Bounds on the charge dispersion of a superconducting island with Josephson energy 3 cos φ − 15 cos 3φ + 8 cos 4φ − 25 cos 6φ

A superconducting island has H = 4(n − g)² + V in units of its charging energy e²/2C, with V = 3 cos φ − 15 cos 3φ + 8 cos 4φ − 25 cos 6φ. The phase φ has period 2π, and n = −i d/dφ counts Cooper pairs, with no cut-off. The offset charge is g. Bound the charge dispersion, Δ, which is the ground energy at g = ½ minus that at g = 0.

Bounds, including derived ones, are rounded outwards (lower ones down, upper ones up). The relative width of Δ's interval comes from the printed numbers.

Gauging g away makes ψ periodic at g = 0 and antiperiodic at g = ½. Let E₀ be the lowest periodic level, and E₊ and E₋ the lowest even and odd antiperiodic ones, so that Δ = min(E₊, E₋) − E₀. In z = cos φ, V = −800z⁶ + 1264z⁴ − 60z³ − 514z² + 48z + 33. Each of these states has the sign of a known function G, so μₜ = ∫zᵗ Gψ dφ are moments of a positive measure (Handy and Bessis). Write (H − E)Gh = GR, with primes for d/dz. Then ∫GRψ = 0 for h = zᵗ is their recursion, and their Hankel minors are nonnegative.
For E₀, with G = 1 and μ₀ = 1:
  R = (4z² − 4)h″ + 4zh′ + (−800z⁶ + 1264z⁴ − 60z³ − 514z² + 48z + 33 − E)h
  −800μₜ₊₆ + 1264μₜ₊₄ − 60μₜ₊₃ − 514μₜ₊₂ + 48μₜ₊₁ + [(4t² + 33) − E]μₜ − 4t(t − 1)μₜ₋₂ = 0
  μ₆ = (33 − E + 48μ₁ − 514μ₂ − 60μ₃ + 1264μ₄)/800
  μ₇ = (37μ₁ − Eμ₁ + 48μ₂ − 514μ₃ − 60μ₄ + 1264μ₅)/800
  μ₈ = (2207 − 79E + 3792μ₁ − 38156μ₂ − 50Eμ₂ − 2340μ₃ + 74156μ₄ − 3000μ₅)/40000
  μ₄μ₆ − μ₅² = (33μ₄ − Eμ₄ + 48μ₁μ₄ − 514μ₂μ₄ − 60μ₃μ₄ + 1264μ₄² − 800μ₅²)/800 ≥ 0
For E₊, with G = cos(φ/2) and μ₀ = 1:
  R = (4z² − 4)h″ + (8z − 4)h′ + (−800z⁶ + 1264z⁴ − 60z³ − 514z² + 48z + 34 − E)h
  −800μₜ₊₆ + 1264μₜ₊₄ − 60μₜ₊₃ − 514μₜ₊₂ + 48μₜ₊₁ + [2(2t² + 2t + 17) − E]μₜ − 4tμₜ₋₁ − 4t(t − 1)μₜ₋₂ = 0
  μ₆ = (34 − E + 48μ₁ − 514μ₂ − 60μ₃ + 1264μ₄)/800
  μ₇ = (−4 + 42μ₁ − Eμ₁ + 48μ₂ − 514μ₃ − 60μ₄ + 1264μ₅)/800
  μ₈ = (2286 − 79E + 3392μ₁ − 37706μ₂ − 50Eμ₂ − 2340μ₃ + 74156μ₄ − 3000μ₅)/40000
  μ₄μ₆ − μ₅² = (34μ₄ − Eμ₄ + 48μ₁μ₄ − 514μ₂μ₄ − 60μ₃μ₄ + 1264μ₄² − 800μ₅²)/800 ≥ 0
For E₋, with G = sin(φ/2) and μ₀ = 1:
  R = (4z² − 4)h″ + (8z + 4)h′ + (−800z⁶ + 1264z⁴ − 60z³ − 514z² + 48z + 34 − E)h
  −800μₜ₊₆ + 1264μₜ₊₄ − 60μₜ₊₃ − 514μₜ₊₂ + 48μₜ₊₁ + [2(2t² + 2t + 17) − E]μₜ + 4tμₜ₋₁ − 4t(t − 1)μₜ₋₂ = 0
  μ₆ = (34 − E + 48μ₁ − 514μ₂ − 60μ₃ + 1264μ₄)/800
  μ₇ = (4 + 42μ₁ − Eμ₁ + 48μ₂ − 514μ₃ − 60μ₄ + 1264μ₅)/800
  μ₈ = (2286 − 79E + 4192μ₁ − 37706μ₂ − 50Eμ₂ − 2340μ₃ + 74156μ₄ − 3000μ₅)/40000
  μ₄μ₆ − μ₅² = (34μ₄ − Eμ₄ + 48μ₁μ₄ − 514μ₂μ₄ − 60μ₃μ₄ + 1264μ₄² − 800μ₅²)/800 ≥ 0

An h with R > 0 contradicts this, and so excludes E. For G = sin(φ/2) and E = −16,
  h = −z⁸ + 5z⁶ − 6z⁴ + 0.6z³ + 2.2z² − 0.31z + 0.382
  h′ = −8z⁷ + 30z⁵ − 24z³ + 1.8z² + 4.4z − 0.31
  h″ = −56z⁶ + 150z⁴ − 72z² + 3.6z + 4.4
  R = 800z¹⁴ − 5264z¹² + 60z¹¹ + 11634z¹⁰ − 828z⁹ − 12252z⁸ + 1574.4z⁷ + 6837.2z⁶ − 1000.24z⁵ − 1980.552z⁴ + 204.82z³ + 246.772z² + 3.556z + 0.26
R is positive for −1 < z < 1, with minimum 0.022 at z ≈ −0.891. As h > 0 too, the local energy E + R/h exceeds E, and E₋ > −16 (Barta).
The table has the best bounds found as more moments are used, each with an exactly checked h. Diagonalization guides the search for E.

moments up to | E₀ | E₊ | E₋ | Δ | seconds
z⁶ | [−46.1, 34.2] | [−45.1, 35.4] | [−45.0, 35.2] | ≤ 81.3 | 0.1
z⁸ | [−42.9, 24.9] | [−36.6, 26.8] | [−40.7, 25.2] | ≤ 68.1 | 0.1
z¹⁰ | [−32.8, 23.7] | [−27.7, 26.1] | [−26.9, 23.7] | ≤ 56.5 | 0.1
z¹² | [−17.4, 2.5] | [−17.4, 3.3] | [−16.7, 4.7] | ≤ 20.7 | 0.2
z¹⁶ | [−12.0, −7.5] | [−10.2, −7.1] | [−11.9, −7.4] | ≤ 4.6 | 0.2
z²⁰ | [−10.11, −9.55] | [−8.75, −8.51] | [−9.96, −9.68] | ≤ 0.43 | 0.3
z²⁴ | [−9.843, −9.823] | [−8.654, −8.628] | [−9.8129, −9.8036] | [0.0101, 0.0394] | 0.5
z²⁸ | [−9.83336, −9.83245] | [−8.64063, −8.63989] | [−9.80879, −9.80787] | [0.02366, 0.02549] | 0.7
z³² | [−9.832936, −9.832879] | [−8.640271, −8.640255] | [−9.808347, −9.808319] | [0.024532, 0.024617] | 1
z⁴⁰ | [−9.83290725, −9.83290723] | [−8.64026368, −8.64026366] | [−9.80833237, −9.80833234] | [0.02457486, 0.02457491] | 2

The last interval for Δ has a width of 2.0×10⁻⁶ times its midpoint. At g = ½ the ground state is odd about φ = 0 in this gauge, and the first excitation energy lies in [1.16806866, 1.16806871].

The same method gives Δ as the capacitance is scaled, with V and the unit of energy kept. The factor 3 was not tried, as diagonalization gives too small a Δ there.

factor | Δ
0.5 | [0.50762, 0.50789]
1 | [0.02457486, 0.02457491]
2 | [0.00010342, 0.00010406]